Heisenberg square-lattice fragment of five spins with a staggered mode

With Pauli matrices X, Y, Z, and no cut-off on the quanta, whose energy is the unit,
H = h + a†a + gV(a + a†), g = 0.5,
h = 0.25(X₁X₂ + Y₁Y₂ + Z₁Z₂ + X₂X₃ + Y₂Y₃ + Z₂Z₃ + X₂X₅ + Y₂Y₅ + Z₂Z₅ + X₃X₄ + Y₃Y₄ + Z₃Z₄ + X₄X₅ + Y₄Y₅ + Z₄Z₅),
V = Z₁ − Z₂ + Z₃ − Z₄ + Z₅.
Enclose the lowest energy E.

Bounds are rounded outwards (lower ones down, upper ones up). Gaps come from the printed numbers.

h has the lowest level −2.202. With |A|² = A†A, dropping |a + gV|² leaves h − 0.25V² ≥ −7.676, where
V² = 5 − 2(Z₁Z₂ − Z₁Z₃ + Z₁Z₄ − Z₁Z₅ + Z₂Z₃ − Z₂Z₄ + Z₂Z₅ + Z₃Z₄ − Z₃Z₅ + Z₄Z₅).
The bound ignores the commutators
C = [h, V] = i(X₁Y₂ − Y₁X₂ − X₂Y₃ + Y₂X₃ − X₂Y₅ + Y₂X₅ + X₃Y₄ − Y₃X₄ − X₄Y₅ + Y₄X₅),
D = [V, C] = −4(X₁X₂ + Y₁Y₂ + X₂X₃ + Y₂Y₃ + X₂X₅ + Y₂Y₅ + X₃X₄ + Y₃Y₄ + X₄X₅ + Y₄Y₅),
C†C = 10 − 2(Z₁Z₂ − X₁X₃ − Y₁Y₃ − X₁X₅ − Y₁Y₅ + Z₂Z₃ + Z₂Z₅ + Z₃Z₄ + Z₄Z₅) + 4(X₂X₄ + Y₂Y₄ + X₃X₅ + Y₃Y₅) + 2(X₁Y₂X₃Y₄ − X₁Y₂Y₃X₄ − Y₁X₂X₃Y₄ + Y₁X₂Y₃X₄ − X₁Y₂X₄Y₅ + X₁Y₂Y₄X₅ + Y₁X₂X₄Y₅ − Y₁X₂Y₄X₅ − X₂X₃Y₄Y₅ − X₂Y₃Y₄X₅ − Y₂X₃X₄Y₅ − Y₂Y₃X₄X₅) + 4(X₂Y₃X₄Y₅ + Y₂X₃Y₄X₅).

Eigenstates have ⟨[H, Va]⟩ = ⟨(C − V)a − gV²⟩ = 0. Adding cg times this and its adjoint turns the square into |a + g(1 − c)V − gcC|², and leaves h − g²[(1 + c²)V² − c(1 − c)D + c²C†C]. Its lowest level, a lower bound on E for any c, is at least −7.654 at c = 0.02, −7.647 at 0.03, −7.643 at 0.05, −7.683 at 0.1 and −7.796 at 0.15 (near the best of eleven values tried, 20 ms in all). For c = 0.05 the operator is
h − 0.250625V² + 0.011875D − 0.000625C†C = −1.259375 + 0.2025(X₁X₂ + Y₁Y₂ + X₂X₃ + Y₂Y₃ + X₂X₅ + Y₂Y₅ + X₃X₄ + Y₃Y₄ + X₄X₅ + Y₄Y₅) + 0.7525(Z₁Z₂ + Z₂Z₃ + Z₂Z₅ + Z₃Z₄ + Z₄Z₅) − 0.00125(X₁X₃ + Y₁Y₃ + X₁X₅ + Y₁Y₅) − 0.50125(Z₁Z₃ − Z₁Z₄ + Z₁Z₅ + Z₂Z₄ + Z₃Z₅) − 0.0025(X₂X₄ + Y₂Y₄ + X₃X₅ + Y₃Y₅) − 0.00125(X₁Y₂X₃Y₄ − X₁Y₂Y₃X₄ − Y₁X₂X₃Y₄ + Y₁X₂Y₃X₄ − X₁Y₂X₄Y₅ + X₁Y₂Y₄X₅ + Y₁X₂X₄Y₅ − Y₁X₂Y₄X₅ − X₂X₃Y₄Y₅ − X₂Y₃Y₄X₅ − Y₂X₃X₄Y₅ − Y₂Y₃X₄X₅) − 0.0025(X₂Y₃X₄Y₅ + Y₂X₃Y₄X₅).

The adiabatic bound works with the coordinate q = (a + a†)/2 instead. The zero-point energy of an oscillator of frequency κ gives a†a ≥ (1 − κ²)q² − (1 − κ)/2, and what is left can be minimized at each q. The lowest level of h + qV is concave in q, so it lies above its chords, and its slope is at most 5 in size. At q = 0, ±0.4, …, ±3.2 it is at least −2.202, −3.678, −5.528, −7.456, −9.414, −11.386, −13.366, −15.351, −17.34. With κ = 0.05 the worst piece is −1.456 − 4.9625q + 0.9975q² − 0.475, at q ≈ 2.487, so E ≥ −8.104. A finer and wider grid gives −8.102 at κ = 0.05, and a coherent state at q = 2.5 gives E ≤ −7.611.

Ritz gives −3.689 with 1 quantum, −4.798 with 2, −6.154 with 4, −7.289 with 8 and −7.6134 with 16. From below, E ≥ x if every 32×32 pivot Fₙ = h + n − x − (n + 1)g²VFₙ₊₁⁻¹V is positive, where a completed square shows Fₙ ≥ n/2 for large n. With that and Ritz at 48 quanta, E is in [−7.6150968, −7.6150966] (0.1 s). Relative to the shift from h's level (≈ 5.41) the gaps are 1.1% (square), 0.52% (commutator) and 9.0% (adiabatic).

uncertified means | h | V² | D | C†C
lowest level at c = 0 | −1.58 | 24.40 | 5.67 | 19.10
at c = 0.05 | −1.52 | 24.61 | 4.54 | 19.49
Ritz state, with ⟨a†a⟩ ≈ 6.1 | −1.47 | 24.74 | 3.68 | 19.98

As g varies, with the lower bounds on the left:
g | square | commutator (c) | adiabatic (κ) | E | coherent state
0.125 | −2.432 | −2.398 (0.2) | −2.627 (0.55) | [−2.363, −2.362] | −2.317
0.25 | −3.298 | −3.236 (0.15) | −3.605 (0.15) | [−3.175, −3.174] | −3.148
0.375 | −5.047 | −5.004 (0.1) | −5.432 (0.05) | [−4.958, −4.957] | −4.947
0.5 | −7.676 | −7.643 (0.05) | −8.102 (0.05) | [−7.616, −7.615] | −7.611
0.75 | −15.398 | −15.381 (0.02) | −15.866 (0) | [−15.367, −15.366] | −15.365
1 | −26.300 | −26.290 (0.01) | −26.781 (0) | [−26.281, −26.280] | −26.280